The anatomy of a DQG certificate for singlet m-benzyne (C₆H₄) with C5–H3 at 2.2 Å, (10e, 10o)

The model geometry, chosen for the singlet, is planar C2v, with these bond lengths in Å: C1–C2, C2–C3 1.35; C1–C6, C3–C4 1.36; C4–C5, C5–C6 1.39; C2–H1 1.07; C4–H2, C6–H4 1.08; C5–H3 1.08. Angles: C3–C4–C5 114°, C6–C5–C4 112°, H2–C4–C5 124°. From there C5–H3 is set to 2.2 Å, the pieces moving rigidly. H is the Coulomb Hamiltonian of 10 electrons in the 10 natural orbitals of a ¹A₁ CASSCF/6-31G solution, with 15 inner orbitals (9 a₁, 6 b₂) kept full. This finite model is defined by its integrals in double precision, and its lower bounds say nothing about the continuum.

Orbitals (C2v labels; main atomic weights):
1 (b₁): π(C–C); C1/C3 2p 40%, C4/C6 2p 29%, C2 2p 18%
2 (a₂): π(C3–C4, C1–C6); C4/C6 2p 57%, C1/C3 2p 43%
3 (b₁): π(C–C); C5 2p 33%, C2 2p 33%, C4/C6 2p 22%
4 (a₁): nonbonding; C1/C3 2p 78%, C1/C3 2s 11%
5 (a₁): σ(C5–H3); H3 1s 50%, C5 2p 36%
6 (a₁): σ*(C5–H3); H3 1s 49%, C5 2p 36%
7 (b₂): nonbonding; C1/C3 2p 88%
8 (b₁): π*(C–C); C5 2p 40%, C2 2p 29%, C4/C6 2p 16%
9 (a₂): π*(C3–C4, C1–C6); C1/C3 2p 57%, C4/C6 2p 43%
10 (b₁): π*(C–C); C1/C3 2p 34%, C4/C6 2p 32%, C2 2p 20%

The determinant Φ with occupations |2222200000⟩ lies at −229.0491 hartree. E is H's lowest singlet eigenvalue, in millihartree (mEh) from there, and −E will be called the correlation energy. Which spin and symmetry blocks of the D, Q and G conditions carry the lower bound, and which squares hold its slack?

Energy bounds are rounded outwards (lower ones down, upper ones up). The gaps and percentages that follow come from the printed numbers, except the channels' shares in Φ and Ψ, which are rounded to add up to 100%.

⟨H⟩ is linear in the one- and two-electron density matrices (the moments), so its minimum under conditions that every state obeys is a lower bound, here certified in interval arithmetic. The minimizing moments are called the optimum. With annihilators a, occupations n = a†a and their total N, ⟨B†B⟩ ≥ 0 for any linear combination B of monomials aa (D), a†a† (Q) or a†a (G). For aaa (T1) or a†aa (T2), the three-electron terms cancel in ⟨B†B + BB†⟩ ≥ 0. T2′ is ⟨B†B + CC†⟩ ≥ 0, where C is of type a†aa and B adds single annihilators to it. The moments are spin-invariant, and obey the sum rules ⟨X(N − 10)⟩ = ⟨XS_z⟩ = 0 for X = 1 or a†a. So the 10 electrons form 15 singlet and 30 triplet pairs, as do the 10 holes. The singlet operators are P(p,q) = (a_p↑a_q↓ + a_q↑a_p↓)/√2, P(p,p) = a_p↑a_p↓ and C(p,q) = (a†_p↑a_q↑ + a†_p↓a_q↓)/√2, and the triplets are represented by R(p,q) = a_p↑a_q↑ and M(p,q) = a†_p↑a_q↓. Each condition thus splits into a singlet and a triplet channel, which are matrices with a row for each operator.

Full CI (4,960 ¹A₁ functions) gives a state Ψ with the leading weights |2222200000⟩ 0.696, |2222020000⟩ 0.121, |2220202000⟩ 0.041, |2202200200⟩ 0.017, |2112200110⟩ 0.015, |2022200020⟩ 0.015 and occupations 1.958, 1.909, 1.898, 1.856, 1.691, 0.309, 0.143, 0.105, 0.091, 0.040. Ψ proves E ≤ −222.79 and is numerically exact, so a lower bound's gap to that is its own slack. DQG gives E ≥ −262.6 in 1 s, a gap of 39.81 mEh, or 18% of the correlation energy.

The multipliers found write H − L = Σ w B†B, with L the bound and w ≥ 0 in mEh, up to the sum rules and the spin average. So in Φ the squares add up to −L = 262.6 mEh. These are the largest, with the leading terms of each normalized B (all such details are uncertified).
block | terms of B that annihilate Φ | its other terms | w | ⟨B†B⟩ in Φ | product
G singlet B₂ | 0.61 C(4,7) − 0.34 C(9,10) − 0.28 C(1,2) + … | 0.24 C(7,4) − 0.11 C(8,2) − 0.11 C(9,3) + 0.07 C(9,1) + 0.04 C(7,5) + … | 794 | 0.089 | 70.7
G singlet A₁ | 0.67 C(5,6) + 0.33 C(6,6) + 0.21 C(3,8) + … | 0.33 C(5,5) + 0.30 C(6,5) − 0.12 C(3,3) − 0.10 C(1,1) − 0.10 C(2,2) + … | 440 | 0.10 | 44.0
G singlet A₁ | 0.39 C(6,6) + 0.31 C(8,10) − 0.31 C(3,8) + … | 0.37 C(5,5) − 0.23 C(4,4) − 0.09 C(1,1) − 0.09 C(8,3) + 0.08 C(9,2) + … | 981 | 0.020 | 19.6
G triplet A₁ | 0.49 M(1,10) + 0.47 M(2,9) + 0.39 M(3,8) + … | −0.15 M(9,2) − 0.14 M(8,3) − 0.08 M(10,1) − 0.07 M(6,5) − 0.04 M(8,1) + … | 192 | 0.056 | 10.8
That is 55% of the sum.

In Ψ they add up to the gap, and the bound would be exact if every B annihilated Ψ. These are the largest there.
block | terms of B that annihilate Φ | its other terms | w | ⟨B†B⟩ in Ψ | product
G singlet B₂ | 0.61 C(4,7) − 0.34 C(9,10) − 0.28 C(1,2) + … | 0.24 C(7,4) − 0.11 C(8,2) − 0.11 C(9,3) + 0.07 C(9,1) + 0.04 C(7,5) + … | 794 | 0.0044 | 3.49
G singlet A₁ | 0.39 C(6,6) + 0.31 C(8,10) − 0.31 C(3,8) + … | 0.37 C(5,5) − 0.23 C(4,4) − 0.09 C(1,1) − 0.09 C(8,3) + 0.08 C(9,2) + … | 981 | 0.0031 | 3.04
G triplet A₁ | 0.51 M(1,3) − 0.32 M(8,10) − 0.30 M(1,10) + … | 0.08 M(8,3) + 0.07 M(9,2) + 0.05 M(10,1) − 0.03 M(10,3) − 0.03 M(8,1) + … | 231 | 0.0063 | 1.46
G singlet A₁ | 0.49 C(3,10) + 0.43 C(1,8) + 0.29 C(8,10) + … | −0.25 C(3,3) + 0.19 C(4,4) + 0.16 C(2,2) + 0.10 C(8,1) − 0.09 C(1,1) + … | 234 | 0.0059 | 1.38
That is 24% of the sum.

Each channel's share of those two sums, over all its squares before rounding, and the bound without it:
channel | rows | in Φ | in Ψ | E ≥ without it | factor on the gap
D singlet | 55 | 11% | 10% | −268.4 | ×1.15
D triplet | 45 | < 1% | 5% | −263.3 | ×1.02
Q singlet | 55 | 13% | 8% | −268.0 | ×1.14
Q triplet | 45 | < 1% | 2% | −262.8 | ×1.01
G singlet | 100 | 61% | 50% | −2044 | ×45.7
G triplet | 100 | 15% | 25% | −280.3 | ×1.44

Without the G singlet, the optimum violates G, for example on orbitals 1 [π(C–C)], 2 [π(C3–C4, C1–C6)], 3 [π(C–C)], 8 [π*(C–C)], 9 [π*(C3–C4, C1–C6)] and 10 [π*(C–C)]. Take B₁ = a†₁₀↑a₈↑, B₂ = a†₃↑a₁↑ and B₃ = a†₂↑a₉↑.
rounded mean of | Ψ | optimum
B₁†B₁ = n₈↑(1−n₁₀↑) = n₈↑ − n₈↑n₁₀↑ | 0.051 | 0.360
B₂†B₂ = n₁↑(1−n₃↑) = n₁↑ − n₁↑n₃↑ | 0.050 | 0.306
B₃†B₃ = (1−n₂↑)n₉↑ = n₉↑ − n₂↑n₉↑ | 0.028 | 0.165
B₁†B₂ = a†₈↑a₁₀↑a†₃↑a₁↑ = a†₃↑a†₈↑a₁₀↑a₁↑ | −0.005 | −0.311
B₁†B₃ = a†₈↑a₁₀↑a†₂↑a₉↑ = a†₂↑a†₈↑a₁₀↑a₉↑ | −0.001 | −0.289
B₂†B₃ = a†₁↑a₃↑a†₂↑a₉↑ = a†₁↑a†₂↑a₉↑a₃↑ | −0.001 | −0.226
For B = B₁ + B₂ + B₃, the last column gives ⟨B†B⟩ = 0.360 + 0.306 + 0.165 − 2×0.311 − 2×0.289 − 2×0.226 = −0.821, against 0.115 in Ψ.

Without the G triplet, the optimum violates G, for example on orbitals 5 [σ(C5–H3)] and 7 [nonbonding]. Take B₁ = a†₇↑a₇↓ and B₂ = a†₅↑a₅↓.
rounded mean of | Ψ | optimum
B₁†B₁ = (1−n₇↑)n₇↓ = n₇↓ − n₇↑n₇↓ | 0.010 | 0.008
B₂†B₂ = (1−n₅↑)n₅↓ = n₅↓ − n₅↑n₅↓ | 0.008 | −0.005
B₁†B₂ = a†₇↓a₇↑a†₅↑a₅↓ = a†₅↑a†₇↓a₇↑a₅↓ | 0.000 | −0.022
The last column's −0.005 for B₂ is already impossible, and the cross term makes it worse. For B = B₁ + B₂, ⟨B†B⟩ = 0.008 − 0.005 − 2×0.022 = −0.041, against 0.018 in Ψ.

Without the D singlet, the optimum violates D, for example on orbitals 5 [σ(C5–H3)], 6 [σ*(C5–H3)] and 9 [π*(C3–C4, C1–C6)]. Take B₁ = a₅↓a₅↑, B₂ = a₆↓a₆↑ and B₃ = a₉↓a₉↑.
rounded mean of | Ψ | optimum
B₁†B₁ = n₅↑n₅↓ | 0.837 | 0.837
B₂†B₂ = n₆↑n₆↓ | 0.148 | 0.148
B₃†B₃ = n₉↑n₉↓ | 0.023 | 0.026
B₁†B₂ = a†₅↑a†₅↓a₆↓a₆↑ | −0.349 | −0.353
B₁†B₃ = a†₅↑a†₅↓a₉↓a₉↑ | 0.000 | −0.018
B₂†B₃ = a†₆↑a†₆↓a₉↓a₉↑ | 0.000 | 0.042
For B = B₁ + 2B₂ − B₃, the last column gives ⟨B†B⟩ = 0.837 + 4×0.148 + 0.026 − 4×0.353 + 2×0.018 − 4×0.042 = −0.089, against 0.056 in Ψ.

Without the Q singlet, the optimum violates Q, for example on orbitals 4 [nonbonding], 5 [σ(C5–H3)] and 6 [σ*(C5–H3)]. Take B₁ = a†₄↑a†₄↓ and B₂ = a†₅↑a†₆↓.
rounded mean of | Ψ | optimum
B₁†B₁ = (1−n₄↑)(1−n₄↓) = 1 − n₄↑ − n₄↓ + n₄↑n₄↓ | 0.057 | 0.057
B₂†B₂ = (1−n₅↑)(1−n₆↓) = 1 − n₅↑ − n₆↓ + n₅↑n₆↓ | 0.005 | 0.003
B₁†B₂ = a₄↓a₄↑a†₅↑a†₆↓ = a†₅↑a†₆↓a₄↓a₄↑ | 0.000 | 0.037
In the last column the cross term's size exceeds the Cauchy–Schwarz limit √(0.057×0.003) = 0.013. For B = B₁ − 2B₂, ⟨B†B⟩ = 0.057 + 4×0.003 − 4×0.037 = −0.079, against 0.077 in Ψ.

Dropping a single symmetry block of G gives these lower bounds, and factors on the gap.
symmetry | rows | singlet | triplet
A₁ | 30 | −1758 (×38.6) | −277.1 (×1.36)
A₂ | 20 | −263.9 (×1.03) | −262.7 (×1.00)
B₁ | 28 | −265.8 (×1.08) | −262.6 (×1.00)
B₂ | 22 | −735 (×12.9) | −266.0 (×1.09)

Adding three-index channels to DQG, one at a time:
added | rows | E ≥ | gap closed | seconds
T1 doublet | 330 | −241.71 | 52% | 2.3
T1 quartet | 120 | −257.3 | 13% | 1.2
T2′ doublet | 1010 | −226.06 | 92% | 13
T2′ quartet | 450 | −244.0 | 47% | 2.8
all four | 1910 | −226.02 | 92% | 19